Moment hierarchy for the spin-1/2 Heisenberg model on a four-coordinated cubic net, J = (1, 0.6)

Spins 1/2 sit on an infinite four-coordinated cubic net. Its 3D cell has twelve sites (A1 to A12), and A6(0,1,1) is A6 shifted by (0,1,1) cells. Each cell's 24 bonds form two symmetry classes:
class 1, J₁ = 1: A1–A3, A1–A6(0,1,1), A2–A4, A2–A10(0,1,0), A3–A6(1,1,1), A4–A10(−1,0,−1), A5–A11(−1,0,0), A5–A12(−1,0,−1), A7–A8(0,0,1), A7–A9(0,1,1), A8–A9, A11–A12 (making chains)
class 2, J₂ = 0.6: A1–A2, A1–A5, A2–A5, A3–A7, A3–A12, A4–A6, A4–A8, A6–A8, A7–A12, A9–A10, A9–A11, A10–A11 (making triangles)
H = Σ J Sᵢ·Sⱼ counts each bond once, with ħ = 1. Bound the ground-state energy per site, e.

Bounds and proved ranges are rounded outwards (lower ends down, upper ends up), and a tiny safety margin can shift even round values. Gaps and percentages come from the printed numbers.

Let c₁, c₂ be the means of ⟨S·S⟩ over each class. Then e = c₁ + 0.6 c₂. Squares give a first bound. Their four-spin terms cancel by S×S = iS, and an unbonded pair is given its extreme S·S.
Let S be A1's spin, and L₁ the sum over A3, A6(0,1,1) and L₂ the sum over A2, A5. For U = −2.32 S − 0.5 L₁ − 0.25 L₂ + iS×(L₁ + 0.5 L₂) and V = 1.16 + S·(L₁ + 0.5 L₂),
  0 ≤ U†·U + V² = 5.3824 + 7.28 S·L₁ + 4.14 S·L₂ + L₁² + L₁·L₂ + 0.25 L₂².
On average S·L₁ = 2c₁, S·L₂ = 2c₂, L₁² ≤ 2, L₁·L₂ ≤ 1 and L₂² = 1.5 + 2c₂, so 14.56 c₁ + 8.78 c₂ ≥ −8.7574.
Multiplying by 0.06834 gives e ≥ −0.59849 + R, with the remainder R = 0.00497 c₁ − 0.00003 c₂ (rounded away from zero). Since c₁ ≥ −3/4 and c₂ ≤ 1/4, R ≥ −0.00374. So e ≥ −0.6023.

Any state bounds e from above. These repeat a unit along the given cell vectors, perhaps with commuting or disjoint gates on top, so that interval arithmetic can evaluate them on the infinite lattice.
optimized unit | repeated by | e ≤
24 unentangled spins | (1,1,0) (1,0,1) (0,1,1) | −0.3089
24 spins with 48 commuting gates exp(−iθSᶻSᶻ), one a bond, in local axes | (1,1,0) (1,0,1) (0,1,1) | −0.4484
two 12-site clusters | (1,1,0) (1,0,1) (0,1,1) | −0.4381
two 12-site clusters joined by five 4-site and one 3-site gate | (1,1,0) (1,0,1) (0,1,1) | −0.4652

The matrix ⟨P†Q⟩ over any list of operators is positive semidefinite in every state. A ground state averaged over symmetries keeps its energy, so entries can be equated under translations and 24 point operations, and many vanish or coincide by spin symmetries and time reversal. Optimizing over the remaining entries, or moments, is a semidefinite program, whose dual certificate is verified in interval arithmetic. The list is centred on A1, with 1 included, and reach is the sum of an operator's sites' distances from the centre, in bonds. For example, with A1, A3, A2 as sites 0 to 2, the matrix's real part, summed over components, includes
P \ Q | S₀ | S₁ | S₂ | iS₀×S₁ | iS₀×S₂
S₀ | 3/4 | c₁ | c₂ | −c₁ | −c₂
S₁ | c₁ | 3/4 | ⟨S₁·S₂⟩ | c₁ | 0
S₂ | c₂ | ⟨S₁·S₂⟩ | 3/4 | 0 | c₂
iS₀×S₁ | −c₁ | c₁ | 0 | 3/8 − (1/2)c₁ | (1/2)⟨S₁·S₂⟩
iS₀×S₂ | −c₂ | 0 | c₂ | (1/2)⟨S₁·S₂⟩ | 3/8 − (1/2)c₂

rung | operators added (how many) | moments | e ≥ | relative gap to −0.4652 | uncertified c₁, c₂ | seconds
1 | Sᵢ to reach 1 (5) | 5 | −0.9751 | 110% | −0.75, −0.38 | <0.1
2 | Sᵢ to reach 4 (81) | 188 | −0.9584 | 106% | −0.74, −0.37 | <0.1
3 | Sᵢ·Sⱼ on bonds to reach 4 (17) | 226 | −0.6967 | 50% | −0.55, −0.24 | <0.1
4 | Sᵢ×Sⱼ on bonds to reach 5 (43) | 520 | −0.5362 | 15% | −0.44, −0.16 | 0.2
5 | rank-2 SᵢSⱼ on bonds to reach 4 (17) | 520 | −0.5362 | 15% | −0.44, −0.16 | 0.2
6 | products of spins two steps apart to reach 2 (45) | 929 | −0.5299 | 14% | −0.43, −0.16 | 0.7
7 | three-spin products to reach 2 (24) | 1376 | −0.5251 | 13% | −0.43, −0.15 | 1
8 | Sᵢ to reach 5 (157); Sᵢ×Sⱼ on bonds to reach 6 (50); products of spins two steps apart to reach 3 (57); three-spin products to reach 5 (112) | 4283 | −0.5196 | 12% | −0.43, −0.15 | 15
Rank 2 is the symmetric traceless part of the tensor product, and pairs two steps apart get all three products. Three-spin products live on connected triples, as Sᵢ(Sⱼ·Sₖ) and Sᵢ·(Sⱼ×Sₖ). The levels of a two-arm star require 2c₁ ≥ −1, but rungs 1, 2 and 3 have −1.50, −1.48 and −1.10. Rung 4 has −0.88.

Starting from rung 7's −0.5251, each group of operators is either dropped or extended by one shell, and the extensions' gains were used to choose rung 8:
operators | e ≥ if dropped | next reach (how many) | moments | e ≥ if extended
Sᵢ | −0.5461 | 5 (157) | 2161 | −0.5236
Sᵢ·Sⱼ on bonds | −0.5253 | 5 (43) | 1591 | −0.5251
Sᵢ×Sⱼ on bonds | −0.5473 | 6 (50) | 1478 | −0.5251
rank-2 SᵢSⱼ on bonds | −0.5251 | 5 (43) | 1591 | −0.5251
products of spins two steps apart | −0.5275 | 3 (57) | 1483 | −0.5250
three-spin products | −0.5299 | 3 (64) | 1715 | −0.5224
Dropping Sᵢ×Sⱼ on bonds costs most, 0.0222 or 37% of that rung's gap. Of the extensions that were run, that of three-spin products gains most, 0.0027 or 4.5% of that rung's gap. Adding Sᵢ·Sⱼ on bonds gained 0.2617 at first, but only 0.0002 of that is lost by dropping them now.

Rung 8 raises the −0.6023 worked out above to −0.5196, with a separate certificate that isn't printed. So −0.5196 ≤ e ≤ −0.4652, which is 0.1563 to 0.2107 below the unentangled state's −0.3089. Diagonalizing 12 sites with periods (1,0,0) (0,1,0) (0,0,1) gives an uncertified −0.3658, which the upper bound rules out for the infinite lattice. Minimizing and maximizing a mean under rung 7 and e ≤ −0.4652 bounds it too.
symmetry-averaged mean | rung 8, uncertified | best trial state | proved range
c₁ | −0.431 | −0.411 | −0.459 to −0.321
c₂ | −0.148 | −0.090 | −0.241 to −0.010
S·S on A1–A7 (2 steps) | 0.094 | not run | −0.079 to 0.203
S·S on A1–A4 (2 steps) | 0.092 | not run | −0.075 to 0.187
S·S on A1–A9(0,1,1) (3 steps) | −0.088 | not run | −0.374 to 0.246
S·S on A1–A9(−1,0,0) (3 steps) | −0.039 | not run | ≥ −0.305
S·S on A1–A4(0,0,1) (4 steps) | 0.029 | not run | not run

At other values of the spin S, rung 7 and a state with commuting gates, its repeating unit and angles chosen afresh for each row, give these bounds, beside the rung's uncertified means, all divided by S²:
S | e/S² ≥ | e/S² ≤ | relative gap | c₁ | c₂ | S·S on A1–A7
1 | −1.6774 | −1.4848 | 13% | −1.34 | −0.57 | 0.42
3/2 | −1.5385 | −1.3970 | 10% | −1.21 | −0.54 | 0.43
2 | −1.4710 | −1.3549 | 8.6% | −1.15 | −0.53 | 0.44
5/2 | −1.4312 | −1.3303 | 7.6% | −1.12 | −0.52 | 0.44
3 | −1.4049 | −1.3140 | 6.9% | −1.09 | −0.52 | 0.44